Quantum Max Cut on a graph with 6 vertices and 7 edges, with weights

On 6 qubits, hᵢⱼ = (1 − SWAPᵢⱼ)/2 projects on a singlet. Bound the top eigenvalue λ of Σ w hᵢⱼ over the 7 edges:
w = 2 on 1–2
w = 1 on 2–3, 2–4, 2–5, 2–6, 3–4, 5–6

Bounds are rounded outwards (lower ones down, upper ones up). Percentages come from the printed bounds.

Any state's score bounds λ from below. A maximum cut, {1,3,4,5,6} | {2}, misses 3–4, 5–6, and scores 6/2 as a product state. Singlets on the matching 1–2, 3–4, 5–6 leave 1/4 on the other edges, and score 4 + 4/4 = 5.

From above, a star of d edges has Σh ≤ (d+1)/2, so the positive parts of 2⟨h⟩ − 1 form a fractional matching. Its dual, yᵢ + yⱼ ≥ w with y = 2 on {2} and 1 on {4,6} (0 elsewhere), gives λ ≤ (8 + 4)/2 = 6.

Squares of Hermitian operators are nonnegative, and expand by h² = h and {hᵢⱼ, hᵢₖ} = (hᵢⱼ + hᵢₖ − hⱼₖ)/2. Images are under the 8 symmetries generated by (5 6), (3 4) and (3 5)(4 6).
  (3 − 2(h₂₃ + h₂₄ + h₃₄))² = 9 − 6(h₂₃ + h₂₄ + h₃₄), weight 1, 2 images
The weighted sum is ≥ 0, with constant 2×9 = 18. Each coefficient of −h should reach 6w:
  1–2: 0, short by 12
  2–3, 2–4, 2–5, 2–6: 6
  3–4, 5–6: 6
Since h ≤ 1, λ ≤ (18 + 12)/6 = 5.

The matching state attains this, so λ = 5 exactly, and the stars are 20% off. At level k of a hierarchy, a semidefinite program finds the best sum of squares of degree-k polynomials in Paulis or swaps:
  Pauli level 1 (5 moments): λ ≤ 5.7501, 15% off
  swap level 1 (15 moments): λ ≤ 5.00001, <0.001% off

Total spin 3 scores 0. For each lower total spin S, the top eigenvalue, and its bound from swap level 1 with ⟨hS²⟩ = S(S+1)⟨h⟩ imposed:
  S = 2, irrep [5,1], dimension 6 − 1 = 5: x/2 ≈ 3.686, where x² − 9x + 12 = 0; bound 3.687
  S = 1, irrep [4,2], dimension 15 − 6 = 9: x/2 ≈ 4.281, where x² − 13x + 38 = 0; bound 4.326
  S = 0, irrep [3,3], dimension 20 − 15 = 5: 5; bound 5.001
Only S = 0 has a bound reaching λ.